Four bosons in a double well, in one dimension

Four bosons (ħ = m = 1) move in the continuum on the whole line, in the potential v(x) = −4/cosh²(x + 1.5) − 4/cosh²(x − 1.5). They have the softened dipolar repulsion w(r) = 1/(r² + 0.5625)^(3/2). E is the lowest level, and E′ the second level.

Bounds, including those on v, orbital energies and Onsager's cost, are rounded outwards (lower ones down, upper ones up). Gaps come from the printed numbers.

Cutting the line at ±10 with Neumann conditions can only lower E, and v ≥ −0.001 outside. With one, two, three or four particles out there, their repulsion dropped and the rest bounded as below, the energy is at least −7.444 − 0.001 = −7.445, −5.717 − 2 × 0.001 = −5.719, −2.926 − 3 × 0.001 = −2.929 or −4 × 0.001 = −0.004. So a lower bound for |x| < 10 holds on the whole line, up to −7.445.

Inside the cuts, orbitals 1 to 5 have energies of at least −2.926, −2.842, −1.295, −0.784, −0.100. Dropping w gives E ≥ −4 × 2.926 = −11.704.

Onsager: w is positive definite, so the four particles with countercharges 1.1 and 1.1 at −1.5 and 1.5 have energy ≥ 0, self-terms included. In place of their repulsion, v gains 1.1w(|x + 1.5|) + 1.1w(|x − 1.5|), at a cost of ½(4 + 1.1² + 1.1²)w(0) + 1.21w(3) ≤ 7.650. The new levels inside the cuts give E ≥ −4 × 1.304 − 7.650 = −12.866, worse than dropping w.

A preliminary trial state gives E ≤ −8.8. Bazley's inequality w ≥ P[P(w + c)⁻¹P]⁻¹P − c holds for any projection P and shift c > 0. If P keeps the orbital products with energy under the cutoff −8.8 + 6c, all others stay at or above −8.8, and a finite matrix gives the bound. Projected singly, the pairs in the orbitals (1,1,1,1), even or odd under exchange, would trade means for harmonic means:
pair | number | ⟨w⟩ | 1/⟨1/(w + 0.02)⟩ − 0.02
(1,1) even | 6 | 0.696 | 0.091
First order is about −11.704 + 6 × 0.696 ≈ −7.528. The cutoff −8.68 keeps 18 states and gives −9.717. The best trial state's main configurations in the first eight orbitals have these uncertified weights.
orbitals | energy | in that matrix's lowest state | in the best trial state
(1,1,1,1) | −4 × 2.926 = −11.704 | 0.5409 | 0.5196
(1,1,2,2) | −2 × 2.926 − 2 × 2.842 = −11.536 | 0.2331 | 0.2198
(2,2,2,2) | −4 × 2.842 = −11.368 | 0.2181 | 0.1807
(1,1,1,5) | −3 × 2.926 − 0.100 = −8.878 | 0.0013 | 0.0188
(1,2,3,4) | −2.926 − 2.842 − 1.295 − 0.784 = −7.847 | left out | 0.0089
(1,1,3,3) | −2 × 2.926 − 2 × 1.295 = −8.442 | left out | 0.0087
(1,2,2,5) | −2.926 − 2 × 2.842 − 0.100 = −8.710 | 0.0004 | 0.0067
all others | – | 0.0062 | 0.0368

Rayleigh–Ritz with walls at ±10 gives upper bounds, and gaps are relative to w's effect, 2.87.
c | cutoff | Neumann states | lower | upper | gap | time
0.02 | −8.68 | 18 | −9.72 | −8.67 | 37% | 30 ms
0.2 | −7.6 | 52 | −9.25 | −8.76 | 17% | 40 ms
0.5 | −5.8 | 136 | −9.02 | −8.81 | 7.3% | 60 ms
1 | −2.8 | 689 | −8.904 | −8.839 | 2.3% | 0.23 s
So −8.904 ≤ E ≤ −8.839. The trial state has ⟨Σw⟩ ≈ 2.49 and largest natural occupations 2.703, 1.231, 0.035, 0.024, with 2.00 and 2.00 particles nearest to x = −1.5 and 1.5.

The same method encloses the other states.
state | bound without w (inside the cuts) | main orbitals and weight | lower | upper | minus E
second level | −11.620 | (1,1,1,2), 37% | −7.991 | −7.929 | [0.848, 0.975]
third level | −11.536 | (2,2,2,2), 52% | −7.870 | −7.799 | [0.969, 1.105]

Other repulsions give:
w | E | E′ − E
0.1/(r² + 0.5625)^(3/2) | [−11.3498, −11.3464] | [0.2087, 0.2168]
0.25/(r² + 0.5625)^(3/2) | [−10.893, −10.878] | [0.347, 0.382]
0.5/(r² + 0.5625)^(3/2) | [−10.194, −10.156] | [0.558, 0.640]
1.5/(r² + 0.5625)^(3/2) | [−7.80, −7.66] | [0.70, 1.02]